Beyond T2 with three-electron density matrices: aminoketene (H₂NCHCO) with C2–N at 2.1 Å, (6e, 6o)

The model geometry is C1, with these bond lengths in Å: C1–O 1.17; C1–C2 1.30; C2–N 1.42; C2–H1 1.08; N–H2 1.01; N–H3 1.01. Angles: O–C1–C2 180°, C1–C2–N 127°, H1–C2–N 115°, H2–N–C2 111°, H3–N–C2 111°. Dihedrals: C1–C2–N–H2 −131°, H3–N–C2–C1 −9°, H1–C2–N–H2 55°. From there C2–N is set to 2.1 Å, the pieces moving rigidly. H is the Coulomb Hamiltonian of 6 electrons in the 6 natural orbitals of a singlet CASSCF/def2-SVP solution, with 12 inner orbitals kept full. This finite model is defined by its integrals in double precision, and its lower bounds say nothing about the continuum.

Orbitals (main atomic weights):
1: π(C1–O); O 2p 59%, C1 2p 33%
2: mixed; C2 2p 58%, C1 2p 25%
3: σ(C2–N); N 2p 49%, C2 2p 33%
4: σ*(C2–N); N 2p 44%, C2 2p 29%
5: π*(C1–O, C1–C2); C1 2p 50%, C2 2p 35%
6: π*(C1–O, C1–C2); C1 2p 56%, O 2p 25%

The determinant Φ with occupations |222000⟩ lies at −206.4479 hartree. E is H's lowest singlet eigenvalue, in millihartree (mEh) from there, and −E will be called the correlation energy. How much of the gap that the two-electron conditions leave do the four three-electron conditions close, and which of them matter?

Energy bounds are rounded outwards (lower ones down, upper ones up). The gaps and percentages that follow come from the printed numbers, except the last sentence's shares, which are rounded to add up to 100%.

⟨H⟩ is linear in the one- and two-electron density matrices (the moments), so its minimum under conditions that every state obeys is a lower bound, here certified in interval arithmetic. The minimizing moments are called the optimum. With annihilators a, occupations n = a†a and their total N, ⟨B†B⟩ ≥ 0 for any linear combination B of monomials aa (D), a†a† (Q) or a†a (G). For aaa (T1) or a†aa (T2), the three-electron terms cancel in ⟨B†B + BB†⟩ ≥ 0. The moments are spin-invariant, and obey the sum rules ⟨X(N − 6)⟩ = ⟨XS_z⟩ = 0 for X = 1 or a†a.

Full CI (175 singlet functions) gives a state Ψ with the leading weights |222000⟩ 0.861, |220200⟩ 0.074, |202020⟩ 0.018, |022002⟩ 0.013, |022101⟩ 0.0056, |211110⟩ 0.0039. Ψ proves E ≤ −114.3856 and is numerically exact, so a lower bound's gap to that is its own slack. With two-electron moments alone:
conditions | E ≥ | gap | gap over −E | seconds
DQG | −123.60 | 9.2144 | 8.1% | 0.2
DQG+T1 | −116.59 | 2.2044 | 1.9% | 0.4
DQG+T1+T2 | −114.734 | 0.3484 | 0.30% | 2.7

T1 and T2 each ask only that a sum of two squares be positive. With three-electron moments as further unknowns, each square can be held positive alone: ⟨B†B⟩ ≥ 0 for B of type aaa (D3) and a†a†a† (Q3), which add up to T1, and a†aa (E3) and a†a†a (F3), which add up to T2. The sum rules, now also with X = a†a†aa, tie the 20 electron triples to the 15 pairs. The unknowns grow from 372 to 3,067, and the new conditions are matrices of these sizes.
operators | size
D3, Q3, spin 1/2 | 70
D3, Q3, spin 3/2 | 20
E3, F3, spin 1/2 | 216
E3, F3, spin 3/2 | 90

Each line below adds some of them to DQG+T1+T2. An eigenvalue is the least value of a condition's mean square over B with coefficients of norm 1, and the last column has those below −10⁻⁵ of the conditions left out, at the optimum found. That optimum is uncertified. Its three-electron moments do not enter ⟨H⟩ and need not be unique, so one violated inequality can sometimes be mended at no cost, even where the whole condition cannot.
added | E ≥ | gap over −E | share of the DQG+T1+T2 gap closed | seconds | eigenvalues
D3 and Q3 | −114.727 | 0.30% | 2.0% | 35 | E3 −0.0031, F3 −0.0033
E3 | −114.4278 | 0.037% | 88% | 36 | D3 −0.00001, Q3 −0.00035, F3 −0.00038
F3 | −114.4483 | 0.055% | 82% | 44 | D3 −0.00030, Q3 −0.00002, E3 −0.00041
E3 and F3 | −114.3975 | 0.010% | 97% | 43 | –
all four | −114.3966 | 0.0096% | 97% | 48 | –

With D3 and Q3, the optimum violates F3, for example on orbitals 1 [π(C1–O)], 2 [mixed] and 5 [π*(C1–O, C1–C2)]. Take B₁ = a†₁↑a†₅↑a₂↓ and B₂ = a†₁↑a†₂↑a₅↓.
rounded mean of | Ψ | optimum
B₁†B₁ = (1−n₁↑)n₂↓(1−n₅↑) = n₂↓ − n₁↑n₂↓ − n₂↓n₅↑ + n₁↑n₂↓n₅↑ | 0.02388 | 0.02383
B₂†B₂ = (1−n₁↑)(1−n₂↑)n₅↓ | 0.00084 | 0.00050
B₁†B₂ = −(1−n₁↑)a†₂↑a†₂↓a₅↓a₅↑ | 0.00423 | 0.00407
In the last column the cross term's size exceeds the Cauchy–Schwarz limit √(0.02383×0.00050) = 0.00345. For B = B₁ − 5B₂, ⟨B†B⟩ = 0.02383 + 25×0.00050 − 10×0.00407 = −0.00437, against 0.00258 in Ψ. T2 lets this pass, because the optimum's ⟨BB†⟩ is about 22, which makes up for it. Imposing this 2×2 block alone gains next to nothing.

The optima can be compared with Ψ. In this selection, n with no arrow counts both spins, and S is an orbital's spin.
rounded mean of | Ψ | all four | DQG+T1+T2 | DQG
n₁ | 1.942 | 1.942 | 1.942 | 1.937
n₂ | 1.941 | 1.941 | 1.940 | 1.927
n₃ | 1.827 | 1.827 | 1.826 | 1.817
n₄ | 0.177 | 0.177 | 0.178 | 0.192
n₅ | 0.058 | 0.058 | 0.060 | 0.070
n₆ | 0.055 | 0.055 | 0.055 | 0.058
a†₄↑a†₄↓a₃↓a₃↑ | −0.263 | −0.264 | −0.264 | −0.276
a†₅↑a†₅↓a₂↓a₂↑ | −0.141 | −0.141 | −0.141 | −0.143
a†₆↑a†₆↓a₁↓a₁↑ | −0.120 | −0.120 | −0.119 | −0.131
S₄·S₆ | −0.008 | −0.008 | −0.008 | −0.006
S₂·S₃ | −0.004 | −0.004 | −0.004 | −0.006

So −114.3966 ≤ E ≤ −114.3856. The three-electron conditions divide the gap by about 0.3484/0.0110 = 32, for 18 times the run time. What is left is the sum of the certificate's squares in Ψ. In the one found, before rounding, E3 holds 50%, F3 holds 43%, Q3 holds 4% and D3 holds 3%.